Conserved strings in six Pauli strings on five qubits

Each site has a spin ½ with Pauli matrices X, Y, Z, and a string is a product of these. Find the lowest eigenvalue E₀, and the next, of
  (a) H = −X₅ − 3Y₁Z₅ − 4Z₂Z₅ + 2Z₃X₄ − 2Z₃Z₅ − 2Y₁Z₃X₅
  (b) H = 2X₅ − 2Y₁Z₅ + 2Z₂Z₅ − Z₃X₄ + Z₃Z₅ − Y₁Z₃X₅
  (c) H = −X₅ + 2Y₁Z₅ + Z₂Z₅ + Z₃X₄ + Z₃Z₅ + 2Y₁Z₃X₅
  (d) H = 2X₅ − 2Y₁Z₅ − Z₂Z₅ + 3Z₃X₄ − 3Z₃Z₅ − 3Y₁Z₃X₅

Lower bounds are rounded down. Percentages come from the rounded numbers as printed.

(a) A sum Σ aP of mutually anticommuting strings squares to Σ a², so it is at least −√(Σ a²). Splitting the terms into such groups,
  −X₅ − 3Y₁Z₅ ≥ −√(1 + 9) = −√10
  −2Y₁Z₃X₅ − 4Z₂Z₅ ≥ −√(4 + 16) = −2√5
  2Z₃X₄ − 2Z₃Z₅ ≥ −4 (term by term)
and E₀ ≥ −4 − 2√5 − √10 ≥ −11.6345.

The independent strings q₁ = Y₁Z₂, q₂ = Y₁Z₃ and q₃ = Z₃X₄ commute with each other and with every term, so each can be set to ±1. Since Y₁Z₃X₅ = q₂·X₅, Z₂Z₅ = q₁·Y₁Z₅, Z₃Z₅ = q₂·Y₁Z₅, Z₃X₄ = q₃,
  H = 2q₃ + (−1 − 2q₂)X₅ + (−3 − 4q₁ − 2q₂)Y₁Z₅.
Here X₅ and Y₁Z₅ anticommute. In a sector their sum is traceless, and gives a square root with either sign.

Each row is a sector. Its lowest level is the constant, if any, minus the length of each vector of coefficients.
q₁ q₂ q₃ | constant | coefficients of X₅, Y₁Z₅ | lowest level
+ + + | 2 | (−3, −9) | 2 − 3√10 ≈ −7.487
+ + − | −2 | (−3, −9) | −2 − 3√10 ≈ −11.487
+ − + | 2 | (1, −5) | 2 − √26 ≈ −3.099
+ − − | −2 | (1, −5) | −2 − √26 ≈ −7.099
− + + | 2 | (−3, −1) | 2 − √10 ≈ −1.162
− + − | −2 | (−3, −1) | −2 − √10 ≈ −5.162
− − + | 2 | (1, 3) | 2 − √10 ≈ −1.162
− − − | −2 | (1, 3) | −2 − √10 ≈ −5.162

Each choice of the q's and of the roots' signs holds two states. So E₀ = −2 − 3√10 ≈ −11.4868, with two states. The next level is 2 − 3√10, and the gap is 4. The first bound was 1.3% too low.

(b) Grouping the terms,
  2X₅ − 2Y₁Z₅ ≥ −√(4 + 4) = −2√2
  −Y₁Z₃X₅ + 2Z₂Z₅ ≥ −√(1 + 4) = −√5
  −Z₃X₄ + Z₃Z₅ ≥ −2 (term by term)
and E₀ ≥ −2 − 2√2 − √5 ≥ −7.0645.

As before,
  H = −q₃ + (2 − q₂)X₅ + (−2 + 2q₁ + q₂)Y₁Z₅.

q₁ q₂ q₃ | constant | coefficients of X₅, Y₁Z₅ | lowest level
+ + + | −1 | (1, 1) | −1 − √2 ≈ −2.414
+ + − | 1 | (1, 1) | 1 − √2 ≈ −0.414
+ − + | −1 | (3, −1) | −1 − √10 ≈ −4.162
+ − − | 1 | (3, −1) | 1 − √10 ≈ −2.162
− + + | −1 | (1, −3) | −1 − √10 ≈ −4.162
− + − | 1 | (1, −3) | 1 − √10 ≈ −2.162
− − + | −1 | (3, −5) | −1 − √34 ≈ −6.831
− − − | 1 | (3, −5) | 1 − √34 ≈ −4.831

Each choice of the q's and of the roots' signs holds two states. So E₀ = −1 − √34 ≈ −6.8310, with two states. The next level is 1 − √34, and the gap is 2. The first bound was 3.4% too low.

(c) Grouping the terms,
  −X₅ + Z₂Z₅ ≥ −√(1 + 1) = −√2
  2Y₁Z₃X₅ + 2Y₁Z₅ ≥ −√(4 + 4) = −2√2
  Z₃X₄ + Z₃Z₅ ≥ −2 (term by term)
and E₀ ≥ −2 − 3√2 ≥ −6.2427.

As before,
  H = q₃ + (−1 + 2q₂)X₅ + (2 + q₁ + q₂)Y₁Z₅.

q₁ q₂ q₃ | constant | coefficients of X₅, Y₁Z₅ | lowest level
+ + + | 1 | (1, 4) | 1 − √17 ≈ −3.123
+ + − | −1 | (1, 4) | −1 − √17 ≈ −5.123
+ − + | 1 | (−3, 2) | 1 − √13 ≈ −2.606
+ − − | −1 | (−3, 2) | −1 − √13 ≈ −4.606
− + + | 1 | (1, 2) | 1 − √5 ≈ −1.236
− + − | −1 | (1, 2) | −1 − √5 ≈ −3.236
− − + | 1 | (−3, 0) | −2
− − − | −1 | (−3, 0) | −4

Each choice of the q's and of the roots' signs holds two states. So E₀ = −1 − √17 ≈ −5.1231, with two states. The next level is −1 − √13, and the gap is −√13 + √17 ≈ 0.5176. The first bound was 22% too low.

(d) Grouping the terms,
  2X₅ − 2Y₁Z₅ ≥ −√(4 + 4) = −2√2
  −3Y₁Z₃X₅ − 3Z₃Z₅ ≥ −√(9 + 9) = −3√2
  3Z₃X₄ − Z₂Z₅ ≥ −4 (term by term)
and E₀ ≥ −4 − 5√2 ≥ −11.0711.

As before,
  H = 3q₃ + (2 − 3q₂)X₅ + (−2 − q₁ − 3q₂)Y₁Z₅.

q₁ q₂ q₃ | constant | coefficients of X₅, Y₁Z₅ | lowest level
+ + + | 3 | (−1, −6) | 3 − √37 ≈ −3.083
+ + − | −3 | (−1, −6) | −3 − √37 ≈ −9.083
+ − + | 3 | (5, 0) | −2
+ − − | −3 | (5, 0) | −8
− + + | 3 | (−1, −4) | 3 − √17 ≈ −1.123
− + − | −3 | (−1, −4) | −3 − √17 ≈ −7.123
− − + | 3 | (5, 2) | 3 − √29 ≈ −2.385
− − − | −3 | (5, 2) | −3 − √29 ≈ −8.385

Each choice of the q's and of the roots' signs holds two states. So E₀ = −3 − √37 ≈ −9.0828, with two states. The next level is −3 − √29, and the gap is −√29 + √37 ≈ 0.6976. The first bound was 22% too low.